He⁺ in a hard sphere with a field gradient

In atomic units and without spin, H = ½p² − 2/r + 0.06(2z² − x² − y²) in the continuum ball r < 3, with ψ = 0 at its wall. Enclose E, the lowest level with L_z = 0 and even parity in z. Levels are counted within that sector.

Bounds are rounded outwards (lower ones and floors down, upper ones up). Gaps come from the printed numbers.

Split off U = 0.06(2z² − x² − y²), which is at least −0.54 in the ball. The rest separates, and local energies bound its first levels:
level | orbital | at least | with U = −0.54
1 | 1s | −1.998 | −2.538
2 | 2s | 0.050 | −0.490
3 | 3d | 0.721 | 0.181

Try f = (3 − r)Y(0, 0), where Y(ℓ, m) are normalized spherical harmonics with Condon–Shortley signs.
  (2z² − x² − y²)Y(0, 0) = r²[(2√5/5)Y(2, 0)], and ⟨r²⟩ = 18/7.
With ⟨½p²⟩ = 5/9 and ⟨1/r⟩ = 5/6, E ≤ 5/9 − 5/3 ≤ −1.111, and the variance is 1.386. Temple's bound E ≥ ⟨H⟩ − variance/(ρ − ⟨H⟩) needs a floor ρ under level 2 but above ⟨H⟩, and −0.490 is one.

To raise it, replace U by sU − 0.54(1 − s), so that every level rises with s. A floor ρ for one level then stays valid at larger s. There, each negative root of (H − ρ)v = μ(H − ρ)²v in a basis gives a floor ρ + 1/μ for one of the levels below (Lehmann). With 56 polynomials, and each s chosen beforehand from their Ritz values:
s | floor used | new floors, from level 1 | seconds, given the matrices
1 | 0.181 for level 3 | −1.999, 0.010 | 0.003
With ρ = 0.010 as the floor for level 2, the single function f gives E ≥ −1.1111 − 1.386/1.121 ≥ −2.4. Two orthogonal functions, each normalized, have:
function | row of H | row of H² | coefficient
(3 − r)Y(0, 0) | −1.11, 0.17 | 2.62, 0.14 | 15
r²(3 − r)Y(2, 0) | 0.17, 1.16 | 0.14, 3.51 | −2
That mixture has ⟨H⟩ ≈ −255.31/229 ≈ −1.11, ⟨H²⟩ ≈ 595.14/229 ≈ 2.60 and variance 1.37, so −2.4 ≤ E ≤ −1.1.

Lehmann's lower bound is Temple's for the best mixture. Here it and Ritz's upper bound use polynomials in r, x, y and z that vanish at the wall, and Δ ≈ 2.01 is the distance to level 2.
degree | functions | Lehmann from −0.490 | Lehmann from 0.010 | Ritz | gap/Δ | seconds, given the matrices
1 | 1 | −3.4 | −2.4 | −1.1 | 0.65 | 0.004
2 | 2 | −3.0 | −2.35 | −1.59 | 0.38 | 0.003
3 | 4 | −2.82 | −2.19 | −1.88 | 0.15 | 0.003
4 | 6 | −2.32 | −2.042 | −1.980 | 0.031 | 0.003
5 | 9 | −2.038 | −2.023 | −1.996 | 0.013 | 0.003
7 | 16 | −1.99849 | −1.99844 | −1.99828 | 8.0e-5 | 0.003
9 | 25 | −1.99829250 | −1.99829242 | −1.99829218 | 1.2e-7 | 0.004

The best function has ⟨2z² − x² − y²⟩ ≈ −0.0390 (f has 0), and its largest weights are 0.99958 on Y(0, 0), 4.1e-4 on Y(2, 0) and 4.5e-7 on Y(4, 0) (uncertified).

Scaling the applied field:
factor | steps in s | level 2's floor before | after | lower | upper
0.1 | 0 | −0.004 | −0.004 | −1.99713 | −1.99712
0.3 | 0 | −0.112 | −0.112 | −1.99722 | −1.99721
0.7 | 1 | −0.328 | 0.029 | −1.99770 | −1.99769
1 | 1 | −0.490 | 0.010 | −1.99830 | −1.99829
1.3 | 1 | −0.652 | −0.015 | −1.99910 | −1.99909